Squares of differential operators for a quartic dispersion

(a) On the line, with p = −i d/dx, let H = p⁴ + 2px²p + 3x⁴ + 4x². Enclose E₀, the infimum of ⟨H⟩.
(b) As in (a), with H = p⁴ + 2px²p + 4x⁴ + 4x².
(c) As in (a), with H = p⁴ + 2px²p + 6x⁴ + 4x².

Bounds are rounded outwards (lower ones down, upper ones up). Gaps and percentages come from the rounded numbers as printed.

(a) H is real, so take ψ real. Products are reduced by parts: ∫fψψ′ = −½∫f′ψ², ∫fψ′ψ″ = −½∫f′ψ′² and ∫fψψ″ = ∫(½f″ψ² − fψ′²).

The squares
  ‖ψ″ − x²ψ + (5/4)ψ‖² = ⟨p⁴ + 2px²p − (5/2)p² + x⁴ − (5/2)x² − 7/16⟩
  2‖x²ψ − (1/4)ψ‖² = ⟨2x⁴ − x² + 1/8⟩
  (5/2)‖ψ′ + (17/10)xψ‖² = ⟨(5/2)p² + (289/40)x² − 17/4⟩
  (11/40)‖xψ‖² = ⟨(11/40)x²⟩
add up to ⟨H − 73/16⟩, so E₀ ≥ 73/16 > 4.562.

Mixing xψ′ into the squares does better:
  ‖ψ″ + (17/10)x²ψ + (23/10)xψ′ + (7/5)ψ‖² = ⟨p⁴ + (189/100)px²p − (51/10)p² + (289/100)x⁴ − (697/100)x² + 107/50⟩
  (11/100)‖x²ψ + (9/11)xψ′ − (8/11)ψ‖² = ⟨(81/1100)px²p + (11/100)x⁴ − (43/100)x² + 34/275⟩
  (2/55)‖xψ′ + (5/4)ψ‖² = ⟨(2/55)px²p + 1/88⟩
  (51/10)‖ψ′ + (76/51)xψ‖² = ⟨(51/10)p² + (2888/255)x² − 38/5⟩
  (19/255)‖xψ‖² = ⟨(19/255)x²⟩
These add up to ⟨H − 213/40⟩, so E₀ ≥ 213/40 = 5.325.

The state e^(−3x²/4) has ⟨p⁴⟩ = 27/16, ⟨px²p⟩ = 3/4, ⟨x⁴⟩ = 1/3 and ⟨x²⟩ = 1/3, so E₀ ≤ 27/16 + 3/2 + 1 + 4/3 = 265/48 < 5.521.

So 5.325 ≤ E₀ ≤ 5.521, a gap of 4.4% of the height above the least value of H's Weyl symbol (4.49). Numerically (uncertified) E₀ ≈ 5.4932. On the same scale the lower bounds 4.562 and 5.325 miss it by 21% and 3.7%, and the upper by 0.62%.

(b) The squares
  ‖ψ″ − x²ψ + ψ‖² = ⟨p⁴ + 2px²p − 2p² + x⁴ − 2x² − 1⟩
  3‖x²ψ − (1/3)ψ‖² = ⟨3x⁴ − 2x² + 1/3⟩
  2‖ψ′ + 2xψ‖² = ⟨2p² + 8x² − 4⟩
add up to ⟨H − 14/3⟩, so E₀ ≥ 14/3 > 4.666.

Mixing xψ′ into the squares does better:
  ‖ψ″ + 2x²ψ + (39/16)xψ′ + (11/8)ψ‖² = ⟨p⁴ + (497/256)px²p − (83/16)p² + 4x⁴ − (73/8)x² + 325/128⟩
  (15/256)‖xψ′ + (2/5)ψ‖² = ⟨(15/256)px²p − 9/640⟩
  (83/16)‖ψ′ + (132/83)xψ‖² = ⟨(83/16)p² + (1089/83)x² − 33/4⟩
  (3/664)‖xψ‖² = ⟨(3/664)x²⟩
These add up to ⟨H − 229/40⟩, so E₀ ≥ 229/40 = 5.725.

The state e^(−3x²/4) has ⟨p⁴⟩ = 27/16, ⟨px²p⟩ = 3/4, ⟨x⁴⟩ = 1/3 and ⟨x²⟩ = 1/3, so E₀ ≤ 27/16 + 3/2 + 4/3 + 4/3 = 281/48 < 5.855.

So 5.725 ≤ E₀ ≤ 5.855, a gap of 2.7% of the height above the least value of H's Weyl symbol (4.80). Numerically (uncertified) E₀ ≈ 5.7961. On the same scale the lower bounds 4.666 and 5.725 miss it by 24% and 1.5%, and the upper by 1.2%.

(c) The squares
  ‖ψ″ − x²ψ + ψ‖² = ⟨p⁴ + 2px²p − 2p² + x⁴ − 2x² − 1⟩
  5‖x²ψ − (1/5)ψ‖² = ⟨5x⁴ − 2x² + 1/5⟩
  2‖ψ′ + 2xψ‖² = ⟨2p² + 8x² − 4⟩
add up to ⟨H − 24/5⟩, so E₀ ≥ 24/5 = 4.8.

Mixing xψ′ into the squares does better:
  ‖ψ″ + (61/25)x²ψ + (13/5)xψ′ + (37/25)ψ‖² = ⟨p⁴ + (47/25)px²p − (139/25)p² + (3721/625)x⁴ − (7381/625)x² + 2014/625⟩
  (29/625)‖x²ψ + (35/29)xψ′ − (32/29)ψ‖² = ⟨(49/725)px²p + (29/625)x⁴ − (169/625)x² + 2144/18125⟩
  (38/725)‖xψ′ + (5/19)ψ‖² = ⟨(38/725)px²p − 28/2755⟩
  (139/25)‖ψ′ + (236/139)xψ‖² = ⟨(139/25)p² + (55696/3475)x² − 236/25⟩
  (182/3475)‖xψ‖² = ⟨(182/3475)x²⟩
These add up to ⟨H − 2902/475⟩, so E₀ ≥ 2902/475 > 6.109.

The state e^(−5x²/6) has ⟨p⁴⟩ = 25/12, ⟨px²p⟩ = 3/4, ⟨x⁴⟩ = 27/100 and ⟨x²⟩ = 3/10, so E₀ ≤ 25/12 + 3/2 + 81/50 + 6/5 = 1921/300 < 6.404.

So 6.109 ≤ E₀ ≤ 6.404, a gap of 5.5% of the height above the least value of H's Weyl symbol (5.33). Numerically (uncertified) E₀ ≈ 6.3261. On the same scale the lower bounds 4.800 and 6.109 miss it by 29% and 4.1%, and the upper by 1.5%.